Ground-state phase diagram of the hard-core lattice gas on the honeycomb lattice

The infinite honeycomb lattice consists of the integer points (x, y) with x − y not divisible by 3, with metric R² = x² + xy + y². Each site has an occupation n = 0 or 1, and H = Σ V nᵢnⱼ − Σ μ nᵢ, counting each pair once, with couplings labelled by symmetry class. No two particles may form a pair of class 1.

class | R² | example | pairs per site
1 | 1 | (1,0) to (0,1) | 3/2
2 | 3 | (2,0) to (0,1) | 3
4 | 7 | (−2,0) to (0,1) | 3

Bound the ground-state energy per site, E₀, for all real V₂, V₄ and μ.

With spatial averages θ = ⟨n⟩ and P = ⟨nᵢnⱼ⟩, the energy per site is E = −μθ + 3V₂P₂ + 3V₄P₄. An inequality that holds in every state of a small cluster can be averaged over all the cluster's symmetry images. That makes it a linear constraint on these moments in any configuration, periodic or not. Below, a, b, c, … are the values on a cluster's sites, in order, and brackets give the classes of their pairs.

On the triangle a (0,−1), b (1,0), c (2,0) [bc excluded; ab in class 2; ac in 4], the integer N = b+c−a has ⟨N⟩ = θ and ⟨N²⟩ = 3θ − 2P₂ − 2P₄, so N(N−1) ≥ 0 gives L₁ = θ − P₂ − P₄ ≥ 0.
On the triangle a (1,0), b (3,1), c (0,2) [ac in 2; ab, bc in 4], (a−b+c)(a−b+c−1) ≥ 0 gives L₂ = θ + P₂ − 2P₄ ≥ 0.
On the parallelogram a (1,0), b (2,0), c (−1,1), d (0,1) [ab, ad, cd excluded; ac, bd in 2; bc in 4], N = a+b+c+d has ⟨N⟩ = 4θ and ⟨N²⟩ = 4θ + 4P₂ + 2P₄, so (N−1)(N−2) ≥ 0 gives L₃ = 1 − 4θ + 2P₂ + P₄ ≥ 0.
On the centred triangle a (1,−1), b (1,0), c (2,0), d (0,1) [ab, bc, bd excluded; ac, ad, cd in 2], N = a+b+c+d has ⟨N⟩ = 4θ and ⟨N²⟩ = 4θ + 6P₂, so (N−1)(N−2) ≥ 0 gives L₄ = 1 − 4θ + 3P₂ ≥ 0.
On a (0,−1), b (1,−1), c (−1,0), d (1,0), e (2,0), f (−1,1), g (0,1), k (0,2), add these lines, whose means follow the arrows:
  6(e + k) − 2(a + b + c + d + f + g) → 0
  8(af + bc) + 3(be + fk) + 2(ad + bg + cg + df) → 30P₂
  −6(ae + bk + ck + ef) → −24P₄
  2(ag + bf + cd) − 6ek → 0, in a further class 3, with R² = 4
Over 52 allowed states the least sum is −2, so L₅ = 1 + 15P₂ − 12P₄ ≥ 0.
On a (2,−2), b (0,−1), c (1,−1), d (3,−1), e (−1,0), f (1,0), g (2,0), k (−1,1), l (0,1), m (2,1), o (0,2), add:
  −(d + m) − 2(b + k) − 3(c + l) − 4f → −16θ
  2bk + af + cg + df + fm + fo + gl − (ad + mo) → 6P₂
  cm + dl − 2(ae + bg + eo + gk) → −6P₄
  am + do − 2eg → 0, in a further class 5, with R² = 9
Over 250 allowed states the least sum is −6, so L₆ = 3 − 8θ + 3P₂ − 3P₄ ≥ 0.
On a (2,−3), b (0,−2), c (2,−2), d (0,−1), e (1,−1), f (3,−1), g (4,−1), k (1,0), l (2,0), m (−1,1), o (0,1), p (2,1), r (3,1), s (−2,2), t (0,2), u (−1,3), add:
  −2k − 3(c + d + f + m + p + t) − 6(e + l + o) → −38θ
  4(cd + fp + mt) + 2(ae + be + gl + lr + os + ou) − 4(ab + cf + dm + gr + pt + su) → 0, in class 2
  −(af + bm + cg + ds + pu + rt) − 2(ak + bk + co + dl + ep + et + fo + gk + kr + ks + ku + lm) → −30P₄
  2(ag + bs + ru) − (ao + bl + er + eu + go + ls) → 0, in a further class 6, with R² = 12
Over 2,926 allowed states the least sum is −20, so L₇ = 10 − 19θ − 15P₄ ≥ 0.
On a (2,−2), b (3,−2), c (0,−1), d (1,−1), e (3,−1), f (4,−1), g (1,0), k (2,0), l (4,0), m (−1,1), o (0,1), p (2,1), r (3,1), s (−2,2), t (0,2), u (1,2), v (3,2), w (−1,3), β (1,3), γ (0,4), add:
  2(c + v + w) + a + l − 2(d + g + m + p + r + β) − 4(o + u) − 6t → −18θ
  2(mt + os + ou + tβ + uγ) − (ae + el) − 2(cm + sw + vβ + wγ) → 0, in class 2
  −(af + bl) − 2(ao + ck + cs + gw + kv + lu + pw + vγ) → −18P₄
Over 15,735 allowed states the least sum is −10, so L₈ = 5 − 9θ − 9P₄ ≥ 0.
On a (1,−3), b (2,−3), c (0,−2), d (2,−2), e (3,−2), f (0,−1), g (1,−1), k (3,−1), l (4,−1), m (−1,0), o (1,0), p (2,0), r (4,0), s (−1,1), t (0,1), u (2,1), v (3,1), w (−2,2), β (0,2), γ (1,2), ζ (−2,3), η (−1,3), add:
  2(e + m + γ) − (d + f + k + s + u + β) − 2(g + o + p + t) → −8θ
  −2(be + cm + dk + el + fs + mw + uβ + vγ + γη) → −18P₂
  −(bk + cs + dl + fw + uη + vβ) − 2(ae + am + bo + co + dt + er + fp + gu + gβ + kt + lo + mζ + ov + ow + oη + ps + rγ + γζ) → −42P₄
  2(bl + cw + vη) − (bt + cp + gv + gη + lt + pw) → 0, in class 6
Over 26,806 allowed states the least sum is −14, so L₉ = 7 − 4θ − 9P₂ − 21P₄ ≥ 0.

These, with the obvious P₂ ≥ 0 and P₄ ≥ 0, enclose a polytope with 11 vertices. As E is linear, its least value at a vertex bounds E₀ from below.

vertex | k with Lₖ = 0 | θ | P₂ | P₄ | E
I | 1, 3 | 1/2 | 1/2 | 0 | (3V₂ − μ)/2
II | 1, 2 | 0 | 0 | 0 | 0
III | 1, 2, 4, 5, 6, 8, 9 | 1/3 | 1/9 | 2/9 | (V₂ + 2V₄ − μ)/3
IV | 4, 5 | 1/4 | 0 | 1/12 | (V₄ − μ)/4
V | 3, 4 | 1/4 | 0 | 0 | −μ/4
VI | 2, 5 | 1/6 | 0 | 1/12 | (3V₄ − 2μ)/12
VII | 3, 4, 6 | 3/8 | 1/6 | 1/6 | (4V₂ + 4V₄ − 3μ)/8
VIII | 3, 6, 8 | 2/5 | 2/9 | 7/45 | (10V₂ + 7V₄ − 6μ)/15
IX | 1, 3, 7, 9 | 5/11 | 4/11 | 1/11 | (12V₂ + 3V₄ − 5μ)/11
X | 7, 8, 9 | 5/12 | 29/108 | 5/36 | (29V₂ + 15V₄ − 15μ)/36
XI | 3, 7, 8 | 5/12 | 19/72 | 5/36 | (19V₂ + 10V₄ − 10μ)/24

Periodic structures realize these:
I: particles only where x − y ≡ 1 mod 3 (2-site cell).
II: the empty lattice.
III: particles only where x − y ≡ 1, 5 mod 9 (6-site cell).
IV: particles only where 4x − y ≡ 1, 11 mod 12 (8-site cell).
V: particles only at (0,1), (2,1), with periods (2,2), (−2,4) (8-site 2×2 cell).
VI: particles only where 4x − y ≡ 1, 8 mod 18 (12-site cell).
VII: particles only where 2x − 5y ≡ 1, 2, 5, 13, 16, 17 mod 24 (16-site cell).
VIII: particles only at (0,−4), (0,−1), (−4,0), (4,0), (8,0), (0,1), (2,1), (5,1), (1,3), (1,5), (0,7), (1,8), with periods (3,3), (−6,9) (30-site cell).

No structure was found for IX, X or XI, so the bounds do not meet everywhere. At μ = 96, V₂ = 2, V₄ = −23, for example, XI and VIII give −48 ≤ E₀ ≤ −239/5, a gap of 0.42% of the range of the realized vertices' energies, −239/5 to 0. A realized vertex is a ground state wherever no adjacent vertex (in brackets) is lower, for example:
II: 3V₂ ≥ μ (I), V₂ + 2V₄ ≥ μ (III), μ ≤ 0 (V), 3V₄ ≥ 2μ (VI).
III: μ ≥ V₂ + 2V₄ (II), μ ≥ 4V₂ + 5V₄ (IV), 2μ ≥ 4V₂ + 5V₄ (VI), 4V₂ ≥ 4V₄ + μ (VII), 5V₂ ≥ 3V₄ + μ (VIII), 25V₂ ≥ 13V₄ + 4μ (IX), 17V₂ ≥ 9V₄ + 3μ (X).
IV: 4V₂ + 5V₄ ≥ μ (III), V₄ ≤ 0 (V), μ ≥ 0 (VI).
V: 6V₂ ≥ μ (I), μ ≥ 0 (II), V₄ ≥ 0 (IV), 4V₂ + 4V₄ ≥ μ (VII).
VI: 2μ ≥ 3V₄ (II), 4V₂ + 5V₄ ≥ 2μ (III), μ ≤ 0 (IV).
VII: 4V₄ + μ ≥ 4V₂ (III), μ ≥ 4V₂ + 4V₄ (V), 20V₂ ≥ 4V₄ + 3μ (VIII).
VIII: 3V₄ + μ ≥ 5V₂ (III), 4V₄ + 3μ ≥ 20V₂ (VII), 15V₂ ≥ 6V₄ + 2μ (XI).

The last table starts from the box in which each moment has its own range, and admits the Lₖ by cluster size. It counts the region's vertices and those that a structure realizes. The searches whose results were kept took 2 s.

inequalities | vertices | realized | relative volume
none | 8 | 1 | 179
up to 3 sites | 5 | 1 | 24.9
up to 4 sites | 6 | 4 | 1.02
up to 8 sites | 7 | 6 | 1.01
up to 11 sites | 8 | 7 | 1.002
up to 16 sites | 10 | 7 | 1.001
up to 20 sites | 11 | 8 | 1.0002
up to 22 sites | 11 | 8 | 1.0000